A donor in an anisotropic sheet and a parabolic channel

The masses along x and y are 1 and 0.2. In effective atomic units H = ½p_x² + 2.5p_y² + 22.5y² − 1/r. Enclose E, the lowest level with odd parity under x → −x and even parity under y → −y, in the 2D continuum.

Bounds are rounded outwards (lower ones down, upper ones up). Gaps and percentages come from the printed numbers.

Without the attraction the spectrum starts at E₀ = 7.5, the zero-point energy of the well.

Lowering every inverse mass to 1 and dropping the harmonic term leaves a Coulomb level with n = 3/2, so E ≥ −1/(2·1·1.5²) ≥ −0.2223. From above, the trial function r e^(−λr) with n, abs(m) = 3/2, 1 has ⟨H⟩ = λ² − (2/3)λ + 28.125/λ², and λ = 2.4 gives E ≤ 9.0429.

To prove E ≥ ε, show that H − ε has no negative eigenvalue. For a share t of the kinetic energy, write H − ε = [t(p² + λ²)/2 − 1/r] + W. The bracket is diagonal in the Sturmians, which are Coulomb functions with the common exponent λ and ⟨1/r⟩ = 1. Its entries are tλn − 1, with n = radial nodes + |m| + ½, so only the first few are negative. W is a sum of squares ‖Xψ‖². Projecting each Xψ on a few Sturmians can only lower it, and leaves a finite matrix (Bazley–Fox).

Take t = 1, λ = 0.49 and ε = 5.8799, so that W = 2|p_y − 3iy|² + 4.5y² + 0.00005 in this sector, where |X|² means X†X. Drop the last term, which is positive. Let c₁ to c₈ be ψ's coefficients on (n, abs(m)) = (3/2, 1), (5/2, 1), (7/2, 1), (7/2, 3), (9/2, 1), (9/2, 3), (11/2, 1), (11/2, 3). The bracket is nonnegative on all others, and on these it gives
  −0.265c₁² + 0.225c₂² + 0.715c₃² + 0.715c₄² + 1.205c₅² + 1.205c₆² + 1.695c₇² + 1.695c₈².
Projected on n ≤ 7/2, the term in |p_y − 3iy|² adds
  268.85(c₁ − 1.8082c₂ + 1.3203c₃ − 2.3636c₄ − 0.35932c₅ + 0.91257c₆ + 0.0088200c₇ − 0.019053c₈)²
  + 525.13(c₂ − 2.2008c₃ + 1.2979c₄ + 1.7295c₅ − 2.5564c₆ − 0.46741c₇ + 1.0097c₈)².
The term in y² adds
  71.718(c₁ − √3 c₂ + (√6/2)c₃ − (7√10/10)c₄ − (√10/10)c₅ + (√70/10)c₆)²
  + 143.44(c₂ − (3√2/2)c₃ + (7√30/30)c₄ + (3√30/10)c₅ − (√210/6)c₆ − (√5/5)c₇ + (√210/15)c₈)².
The sum has the diagonal 340, 1763, 3766, 2973, 2001, 4544, 145, 671. Eliminating c₈ down to c₁ gives the pivots 671, 2.06, 261, 2.15, 42.6, 1.20, 0.708, 0.024. With no negative pivots, E ≥ 5.8799.

Now every square is projected on n ≤ N + 1 and abs(m) ≤ max abs(m) + 1. The upper bound is Rayleigh–Ritz's on n ≤ N, with its own λ, and both are checked in interval arithmetic.
N | max abs(m) | functions | λ | t | lower | upper | gap/binding | seconds, given λ
3/2 | 1 | 1 | 2.4 | 0.12 | 6.96 | 9.1 | 5.4 | 0.04
5/2 | 2 | 2 | 2.8 | 0.093 | 6.99 | 8.3 | 3.3 | 0.04
7/2 | 3 | 4 | 2.3 | 0.1 | 7.045 | 7.66 | 1.5 | 0.05
11/2 | 5 | 9 | 2.3 | 0.1 | 7.080 | 7.32 | 0.60 | 0.05
15/2 | 7 | 16 | 3 | 0.068 | 7.091 | 7.22 | 0.32 | 0.05
21/2 | 10 | 30 | 3 | 0.067 | 7.0974 | 7.147 | 0.12 | 0.05
29/2 | 14 | 56 | 3 | 0.066 | 7.0995 | 7.113 | 0.034 | 0.06
41/2 | 18 | 108 | 4 | 0.042 | 7.09993 | 7.1037 | 0.0094 | 0.08
57/2 | 22 | 198 | 5 | 0.028 | 7.10000 | 7.1011 | 0.0028 | 0.1
81/2 | 28 | 378 | 6 | 0.02 | 7.100012 | 7.10017 | 4.0e-4 | 0.3
111/2 | 36 | 684 | 8 | 0.011 | 7.100013 | 7.100027 | 3.5e-5 | 1
The binding energy obeys 0.399973 ≤ E₀ − E ≤ 0.399987, and relative gaps use its lower end. The earlier lower bounds fall short of the best upper one by 1830% (heaviest mass) and 305% (the worked projection).

At N = 57/2 and ε = 7.10000, W = 0.486p_x² + 2.486|p_y − 3iy|² + 0.126y² + 0.008. Without the term in p_x², the bound is 4.7; without |p_y − 3iy|², the bound is 7.077; without y², the bound is 7.079.

Keeping only the lowest angular momenta, at N = 57/2 and the same λ, with t searched afresh:
max abs(m) | its weight in ψ at N = 111/2 (uncertified) | lower | upper
1 | 0.7163 | 6.98 | 8.09
3 | 0.1926 | 7.080 | 7.50
5 | 0.0599 | 7.091 | 7.29
7 | 0.0199 | 7.0964 | 7.189
9 | 0.0070 | 7.0984 | 7.146

The best Ritz function's moments (uncertified), with the first trial's in brackets, are ⟨1/r⟩ ≈ 0.715 (1.60), ⟨x²⟩ ≈ 4.36 (0.651), ⟨y²⟩ ≈ 0.166 (0.217), ⟨p_x²⟩ ≈ 0.629 (4.32) and ⟨p_y²⟩ ≈ 1.51 (1.44).

Other levels, bounded the same way:
sector | level | lower | upper | level − E ≥ | ≤
even in x, even in y | 1 | 4.9506 | 4.9520 | −2.1495 | −2.1480

Varying the coefficient of y²:
coefficient of y² | E₀ | binding at least | at most
3.6 | 3 | 0.35761 | 0.35762
14.4 | 6 | 0.39023 | 0.39029
22.5 | 7.5 | 0.39997 | 0.39999
57.6 | 12 | 0.4176 | 0.4189